Closing an energy window from both sides: 7 electrons in 6 orbitals of the radical [C]1=CN=C1

The radical C₃H₂N (SMILES [C]1=CN=C1, with its heavy atoms numbered from the left). Bond lengths in Å: C1–C2 1.32; C2–N 1.55. We keep 7 electrons in 6 localized ROHF/cc-pVDZ orbitals of the doublet, and freeze the other 20. Filled in the mean field: 1 = σ(C2–N), 2 = sp(N), 3 = π(C1–C2). Half filled: 4 = sp(C1). Empty: 5 = π*(C1–C2), 6 = σ*(C2–N).

H = Σ h_pq E_pq + ½ Σ (pq|rs)(E_pq E_rs − δ_qr E_ps), where E_pq = a_p†a_q + b_p†b_q, and a and b annihilate up and down electrons. Our bounds are for this finite model, defined by these rounded integrals, with h_pq = h_qp, (pq|rs) = (qp|rs) = (rs|pq) and all others zero. Repulsion integrals under 6 were replaced by their mean field. All energies are in millihartree.
h11 = −3387, h22 = −3038, h33 = −2497, h44 = −2276, h55 = −2233, h66 = −2573, h12 = −200, h14 = −122, h16 = 127, h24 = 21, h26 = 136, h35 = 96, h46 = 95
(11|11) = 661, (11|22) = 482, (11|33) = 378, (11|44) = 317, (11|55) = 387, (11|66) = 618, (22|22) = 735, (22|33) = 249, (22|44) = 256, (22|55) = 251, (22|66) = 487, (33|33) = 467, (33|44) = 389, (33|55) = 473, (33|66) = 389, (44|44) = 545, (44|55) = 422, (44|66) = 306, (55|55) = 507, (55|66) = 403, (66|66) = 635
(12|12) = 35, (13|13) = 14, (14|14) = 37, (15|15) = 16, (16|16) = 160, (24|24) = 34, (26|26) = 38, (34|34) = 16, (35|35) = 139, (36|36) = 13, (45|45) = 26, (46|46) = 17, (56|56) = 17
(11|12) = 47, (11|14) = 79, (11|16) = −23, (11|24) = −16, (11|26) = −48, (11|35) = −73, (11|46) = −27, (22|12) = 24, (22|14) = 66, (22|16) = −140, (22|24) = −97, (22|26) = −15, (22|35) = −26, (22|46) = −50, (33|14) = −15, (33|16) = 70, (33|24) = 33, (33|26) = −15, (33|46) = 16, (44|12) = −14, (44|14) = −58, (44|16) = 8, (44|24) = 55, (44|35) = 99, (44|46) = 21, (55|14) = −19, (55|16) = 79, (55|24) = 39, (55|26) = −15, (55|46) = 23, (66|12) = 38, (66|14) = 74, (66|24) = −23, (66|26) = −42, (66|35) = −97, (66|46) = −21
(12|14) = 13, (12|16) = −13, (12|26) = −33, (12|35) = −14, (13|15) = −12, (13|36) = 12, (13|56) = −13, (14|16) = −20, (14|24) = −22, (14|26) = −7, (14|35) = −41, (14|46) = −14, (15|36) = −13, (15|45) = −6, (15|56) = 15, (16|24) = 29, (16|26) = 8, (16|35) = −45, (16|46) = 41, (24|26) = −7, (24|35) = 21, (24|46) = 14, (26|35) = 9, (34|45) = 18, (36|56) = −15

We want a narrow window on the energy E of the lowest doublet. Is the lower bound or the trial state more at fault? The variational 2-RDM (two-electron reduced density matrix) lower bound, or bootstrap, is a semidefinite program. Its unknowns are the one- and two-body moments (expectation values), and it minimizes ⟨H⟩ under conditions that the true state meets. The moments that it finds, the minimizer, need not be those of any state. They can be taken real, and averaged over spin rotations and the changes of orbitals' signs that leave H unchanged. For an open shell, averaging over rotations makes the program smaller but the bound weaker. We start with the sum rules ⟨N⟩ = 7, ⟨E_pq N⟩ = 7⟨E_pq⟩ and ⟨S²⟩ = ¾, and with ⟨O†O⟩ ≥ 0 for every O that removes two electrons (the P condition), adds two (Q) or moves one (G). At each step we try further conditions, going on to larger ones, up to a limit, if none gains much. We shortlist them by their results, and from that list keep the cheapest that gains at least nine tenths as much as the best. We then try some larger trial states, and take the smallest that would gain more than that condition did. As if full CI were out of reach, we allow at most 178 coefficients.

For orbital 1, say, α1 = a1†a1, β1 = b1†b1, α1′ = 1 − α1, n1 = E11, m1 = 2 − n1, q1 = n1 − 1, S1 is its spin, and z1, s1 and d1 project on zero, single and double occupation. A configuration lists the number of electrons in each orbital. The upper bound comes from a cheap configuration-interaction (CI) trial state, here CI in the configurations 222100, 220120, 022102, 121111, 121210 and 221110, at −12131.656. Its main configurations, with their weights rounded down, are 222100 94.3%, 220120 3.4%, 221110 0.93%, 022102 0.80%, 121111 0.22%, 121210 0.17%. We start from the minimizer's likeliest configuration, and add others, now and later, in order of their gains in perturbation theory. Numbers are computed in floating point unless they are called proved. Proved bounds are rounded outwards. Unproved energies and gains can be off by 1 in their last digit, as we round them so that they add up. Working uses the printed numbers, an expectation value given without working uses the unrounded moments, and a 0 may be a small number rounded.

Step 1. P, Q and G give −12151.089, which leaves a gap of 19.433. We show a few of the moments, rounded, in units of 10⁻⁴. We mostly pick ones that differ a lot from the trial state's, or that a test below depends on.
moment | meaning | trial state | minimizer
m1n6 | holes in σ(C2–N) times electrons in σ*(C2–N) | 345 | 594
m3n5 | holes in π(C1–C2) times electrons in π*(C1–C2) | 1517 | 1839
S1·S4 | spin correlation of σ(C2–N) and sp(C1) | −2 | −77
S3·S5 | spin correlation of π(C1–C2) and π*(C1–C2) | 3 | −74
E61² | a pair from σ(C2–N) to σ*(C2–N) | −1743 | −2061
E41E53 | electrons from σ(C2–N) to sp(C1) and from π(C1–C2) to π*(C1–C2) | 577 | 1428
E43E54 | electrons from π(C1–C2) to sp(C1) and from sp(C1) to π*(C1–C2) | −1377 | −1668
Against the trial state, the minimizer changes the terms of H that move no electrons by +25.42. Among the others, it saves most on moving two electrons from σ(C2–N) and π(C1–C2) to sp(C1) and π*(C1–C2) (−6.98), then a pair from σ(C2–N) to σ*(C2–N) (−5.09), then two electrons from σ(C2–N) and sp(N) to sp(C1) and σ*(C2–N) (−4.25).

Erdahl's T1 condition is ⟨O†O + OO†⟩ ≥ 0 for any sum O of products of three annihilators. The three-body terms cancel. T2 is like T1, but for products of a creator followed by two annihilators. The negative eigenvalues of the whole T1 matrix, over spin orbitals, add up to −1912 in those units, with most weight on products of the orbitals 345 (21%), 136 (13%), 146 (10%) and 445 (8%). Those of T2 add up to −8936, led by 5†35 (6%), 5†45 (5%), 4†35 (5%) and 5†16 (4%).

To find the numbered tests, we scan thousands of simple inequalities at the minimizer, and pick a few that it breaks, favouring short ones with a large estimated gain.

(1) An odd number of electrons in σ(C2–N), sp(N), sp(C1) and σ*(C2–N) leaves a net spin. With Y = m1 + m2 − q4 − n6 and T = S1 + S2 + S4 + S6, Y + 2Tz is odd, so its square is at least 1, and averaging over rotations gives 3Y² + 4T² ≥ 3.
⟨Y²⟩ = ⟨1 + m1 + m2 + n6 + 2 z1 + 2 z2 − s4 + 2 d6 + 2 m1m2 − 2 m1q4 − 2 m1n6 − 2 m2q4 − 2 m2n6 + 2 q4n6⟩ = 10000 + 348 + 75 + 352 + 2(139) + 2(12) − 9907 + 2(150) + 2(41) − 2(83) − 2(594) − 2(47) − 2(91) + 2(46) = 14
⟨T²⟩ = ⟨¾ s1 + ¾ s2 + ¾ s4 + ¾ s6 + 2 S1·S2 + 2 S1·S4 + 2 S1·S6 + 2 S2·S4 + 2 S2·S6 + 2 S4·S6⟩ = ¾(69) + ¾(50) + ¾(9907) + ¾(53) + 2(−3) + 2(−77) + 2(−27) + 2(−14) + 2(−1) + 2(6) ≈ 7327
⟨3Y² + 4T² − 3⟩ = 3(14) + 4(7327) − 30000 = −650, which is impossible. The trial state gives 64.

(2) This tests the amplitude for moving an electron from π(C1–C2) to π*(C1–C2) with the T1 operators u = a3b4a5, v = a3b3a4 and w = a4a5b5, writing (u,v) for ⟨u†v + vu†⟩.
(u,u) = ⟨α3β4α5 + α3′β4′α5′⟩ = ⟨¼ m3 + ¼ n5 − ¼ m3q4 − ¼ m3n5 + ¼ q4n5 − ⅓ S3·S4 + ⅓ S3·S5 − ⅓ S4·S5⟩ = ¼(998) + ¼(1000) − ¼(−28) − ¼(1839) + ¼(−38) − ⅓(41) + ⅓(−74) − ⅓(25) ≈ −9.4, which is already impossible
(v,v) = ⟨α3β3α4 + α3′β3′α4′⟩ = ⟨½ − ½ m3 + ½ q4 + z3 − ½ m3q4⟩ = 5000 − ½(998) + ½(68) + 400 − ½(−28) = 4949
(w,w) = ⟨α4α5β5 + α4′α5′β5′⟩ = ⟨½ − ½ q4 − ½ n5 + d5 + ½ q4n5⟩ = 5000 − ½(68) − ½(1000) + 448 + ½(−38) = 4895
(u,v) = ⟨a5†b4†b3a4⟩ = ⟨⅙ E53 + ⅙ E53q4 + ⅓ E43E54⟩ = ⅙(−136) + ⅙(−85) + ⅓(−1668) ≈ −593
(u,w) = ⟨−a4†b5†b4a3⟩ = ⟨−⅙ E53 − ⅙ E53q4 − ⅓ E43E54⟩ = −⅙(−136) − ⅙(−85) − ⅓(−1668) ≈ 593
(v,w) = ⟨a5†b5†b3a3⟩ = ⟨½ E53²⟩ = ½(−3798) = −1899
For O = 12u + v − w, (O,O) = 144(−9.4) + 4949 + 4895 + 24(−593) − 24(593) − 2(−1899) ≈ −16176, which is impossible. The trial state gives 906.

Braces limit O to some orbitals. Three sets in braces give the orbitals for each of O's three factors. Doublet or quartet limits O to that spin.
A condition's cost is its number of Lagrange multipliers: one for an equation or inequality, and r(r + 1)/2 for each spin block with r rows, which makes 2034 for P, Q and G. Its least eigenvalue is that of its matrix at the current minimizer, in the moments' units, with a row for each distinct product of operators. Its gain is the rise in the bound when we add it and solve again.
To search for good orbitals for a type of condition, we estimate the gains of many choices, solve with up to three of the most promising, and list the best. Other candidates may just take the orbitals of a numbered test. In all we solve with 11 conditions, and list 6.
condition | cost | least eigenvalue | gain
(1) alone | 1 | – | 0.219
T1 on {4}{3,5}{3,5} | 11 | −181 | 2.384
T1 on {3,4,5} | 37 | −181 | 2.615
quartet T2 on {3,4,5} | 45 | −74 | 0.668
T2 on {3,5}†{3,4}{4,5} | 126 | −225 | 2.460
quartet T1 | 210 | −35 | 1.088
We keep T1 on {4}{3,5}{3,5}, and the gap falls to 17.049.

We can also lower the upper bound. The trial state has 12 coefficients, one for each spin-adapted configuration, and we try some with more.
trial state | coefficients | fall in energy
the same CI with 122002, 112201, 211210 and 020122 added | 18 | 4.593
CI with at most one singly occupied orbital | 60 | −3.505
multireference CISD (up to two electrons moved from 222100 or 220120) | 130 | 8.205
multireference CISD (up to two electrons moved from 222100, 220120 or 221110) | 152 | 8.670
We move to the same CI with 122002, 112201, 211210 and 020122 added, at −12136.249, and the gap falls to 12.456.

Step 2.
moment | meaning | trial state | minimizer
d6 | σ*(C2–N) doubly occupied | 97 | 143
m1n5 | holes in σ(C2–N) times electrons in π*(C1–C2) | 60 | 301
S3·S5 | spin correlation of π(C1–C2) and π*(C1–C2) | −9 | −75
S3·S6 | spin correlation of π(C1–C2) and σ*(C2–N) | 5 | 39
E41E53 | electrons from σ(C2–N) to sp(C1) and from π(C1–C2) to π*(C1–C2) | 620 | 1445

The negative eigenvalues of T1 add up to −1583, led by 156 (16%), 136 (10%), 146 (10%) and 344 (6%). Those of T2 add up to −7371, led by 1†15 (5%), 3†16 (5%), 1†13 (5%) and 5†16 (4%).

(3) The spin of π(C1–C2) can couple to σ*(C2–N) only while that holds one electron, and S3·S6 is −¾ in a singlet and ¼ in a triplet. So S3·S6 ≤ ¼ s6.
⟨¼ s6 − S3·S6⟩ = ¼(56) − 39 = −25, which is impossible. The trial state gives 2.9.

(4) While σ*(C2–N) holds one electron, the other orbitals have spin 0 or 1, to make ½ in all. Then S6·S = ½(S² + S6² − (S − S6)²) is ¾ or −¼. So S6·S ≤ ¾ s6.
⟨S6·S⟩ = ⟨¾ s6 + S1·S6 + S2·S6 + S3·S6 + S4·S6 + S5·S6⟩ = ¾(56) + (−23) + (−2) + 39 + 22 + (−2) = 76
⟨¾ s6 − S6·S⟩ = ¾(56) − 76 = −34, which is impossible. The trial state gives 26.3. Mixing in 34/60.3 ≈ 56% of the trial state would repair it, so alone it can close at most that much of the gap.

We can ask that a few orbitals have a positive reduced density matrix, with only the electron numbers and spins that the other orbitals can complete. Its higher moments are new unknowns, shared with any other condition on those orbitals. A density matrix has a row for each allowed state. Higher moments are chosen to make the least eigenvalue as large as possible, even where kept conditions share them.
We solve with 25 conditions, and list 9. From a long list like this one we also drop some at random, but never the best of all.
condition | cost | least eigenvalue | gain
(4) alone | 1 | – | 0.059
(4) for every choice of orbitals | 6 | – | 0.059
density matrix of {3,6} | 15 | −12 | 0.088
(3) for every choice of orbitals | 30 | – | 0.108
T1 on {3,4,5} | 37 | −25 | 0.231
quartet T2 on {1,3,5,6} | 300 | −36 | 0.880
T2 on {1,4,6} | 423 | −52 | 0.693
T2 on {1,3,4,5,6}†{6}{1,3,4,6} | 750 | −74 | 2.083
T1 on {1,3,4,5,6} | 875 | −84 | 3.736
The last addition has cut the gain of T1 on {3,4,5} from 2.615 to 0.231. We keep T1 on {1,3,4,5,6}, and the gap falls to 8.720.

trial state | coefficients | fall in energy
CI with a fixed number of electrons in each group of orbitals (2 in {1,6}, 3 in {2,4}, 2 in {3,5}) | 34 | −2.515
CISD (up to two electrons moved from 222100) | 87 | 2.400
multireference CISD (up to two electrons moved from 222100 or 220120) | 130 | 3.612
CISDT (up to three electrons moved from 222100) | 172 | 3.097
The condition gained more, so the trial state stays.

Step 3.
moment | meaning | trial state | minimizer
m2 | holes in sp(N) | 19 | 97
n6 | electrons in σ*(C2–N) | 228 | 322
S3·S5 | spin correlation of π(C1–C2) and π*(C1–C2) | −9 | −42
E61 | an electron from σ(C2–N) to σ*(C2–N) | 0 | 40
E41E53 | electrons from σ(C2–N) to sp(C1) and from π(C1–C2) to π*(C1–C2) | 620 | 1036
Against the trial state, the minimizer changes the terms of H that move no electrons by +13.88. Among the others, it saves most on moving two electrons from σ(C2–N) and π(C1–C2) to sp(C1) and π*(C1–C2) (−3.41), then an electron from σ(C2–N) to σ*(C2–N) (−3.16), then a pair from sp(N) to σ*(C2–N) (−2.84).

The negative eigenvalues of T1 add up to −349, led by 256 (16%), 146 (15%), 126 (8%) and 255 (7%). Those of T2 add up to −2042, led by 1†25 (6%), 4†16 (5%), 6†46 (5%) and 6†16 (4%).

T2′ extends T2 by letting each of its two squares add its own single annihilators, on any of the same orbitals, to O.
We solve with 15 conditions, and list 9.
condition | cost | least eigenvalue | gain
T2 on {1,2} | 39 | 14 | 0.000
quartet T1 | 210 | −8.8 | 0.114
T1 on {1,2,4,6} | 220 | −21 | 0.444
density matrices of {1,2,3}, {1,2,6}, {1,4,6} and {2,4,6} | 416 | −1.7 | 0.546
T2 on {1,3,4,5,6}†{6}{1,3,4,6} | 750 | −8.9 | 0.147
density matrices of {1,2,4,6} and {1,4,5,6} | 1692 | −1.0 | 1.874
all of T1 | 2695 | −25 | 1.341
T2′ on {1,2,4,6} | 2928 | −39 | 0.976
T2 on {1,2,3,4,6}†{1,2,4,6}{1,2,4,5,6} | 8535 | −42 | 1.444
We keep the density matrices of {1,2,4,6} and {1,4,5,6}, and the gap falls to 6.846.

trial state | coefficients | fall in energy
the same CI with 202102, 022201, 122101 and 212101 added | 24 | 2.028
CISD (up to two electrons moved from 222100) | 87 | 2.400
multireference CISD (up to two electrons moved from 222100 or 220120) | 130 | 3.612
CISDT (up to three electrons moved from 222100) | 172 | 3.097
We move to the same CI with 202102, 022201, 122101 and 212101 added, at −12138.277, and the gap falls to 4.818.

Step 4.
moment | meaning | trial state | minimizer
m2 | holes in sp(N) | 30 | 81
s4 | sp(C1) singly occupied | 9947 | 9900
S3·S5 | spin correlation of π(C1–C2) and π*(C1–C2) | −10 | −40
E53 | an electron from π(C1–C2) to π*(C1–C2) | 24 | −93
E41E53 | electrons from σ(C2–N) to sp(C1) and from π(C1–C2) to π*(C1–C2) | 632 | 1030

The negative eigenvalues of T1 add up to −157, led by 345 (23%), 445 (12%), 235 (10%) and 255 (10%). Those of T2 add up to −840, led by 3†25 (6%), 1†25 (5%), 5†45 (5%) and 1†13 (5%).

condition | cost | least eigenvalue | gain
quartet T1 | 210 | −3.6 | 0.030
T2 on {1,2,3,4,5,6}†{2,4}{3,4,5} | 2676 | −26 | 0.083
all of T1 | 2695 | −21 | 0.447
quartet T2 on {1,3,4,5,6}†{1,3,4,5,6}{2,3,4,5,6} | 2850 | −6.6 | 0.107
quartet T2 | 4095 | −10 | 0.214
T2 on {1,2,3,4,6}†{1,2,4,6}{1,2,4,5,6} | 8535 | −13 | 0.368
T2′ on {1,3,4,5,6} | 10455 | −43 | 1.496
We keep T2′ on {1,3,4,5,6}, and the gap falls to 3.322.

trial state | coefficients | fall in energy
the same CI with 212200 and 211111 added | 30 | 0.477
the same CI with 212200, 211111, 021112 and 122200 added | 33 | 0.953
the same CI with 212200, 211111, 021112, 122200, 022120, 120022, 120220 and 111211 added | 41 | 1.335
CISDT (up to three electrons moved from 222100) | 172 | 1.069
The condition gained more, so the trial state stays.

We stop here, at our limit of four steps.

These four additions cost 13033. Leaving out each addition in turn would lose 0.000, 0.010, 0.864 and 1.496. So T1 on {4}{3,5}{3,5} could now be dropped. For comparison, with the last trial state, P, Q and G would leave 5.351 with all of T1 at a cost of 2695, or 2.574 with all of T2′ at a cost of 30201.

For the member of the multiplet with Sz = S, which S₊ annihilates, instead of the average over rotations, P, Q and G alone would cost 5772 and leave an energy gap of 6.436.

For the conditions that we kept, the Lagrange multipliers write H as a constant plus terms with nonnegative expectation values (a sum-of-squares certificate, too long to print). Rounding them and the trial state, checking in exact arithmetic and rounding the result outwards proves −12141.599 ≤ E ≤ −12138.276.
Evaluating the certificate in the trial state shows where the remaining gap is, rounded so as to add up: 0.112 in P, 0.114 in Q, 0.994 in G, 0.055 in T1 on {1,3,4,5,6}, 0.812 in the density matrices of {1,2,4,6} and {1,4,5,6} and 1.235 in T2′ on {1,3,4,5,6}. The other condition has under 0.001. Full CI, which is affordable here, gives −12140.381, so 2.104 of the gap is the trial state's own error.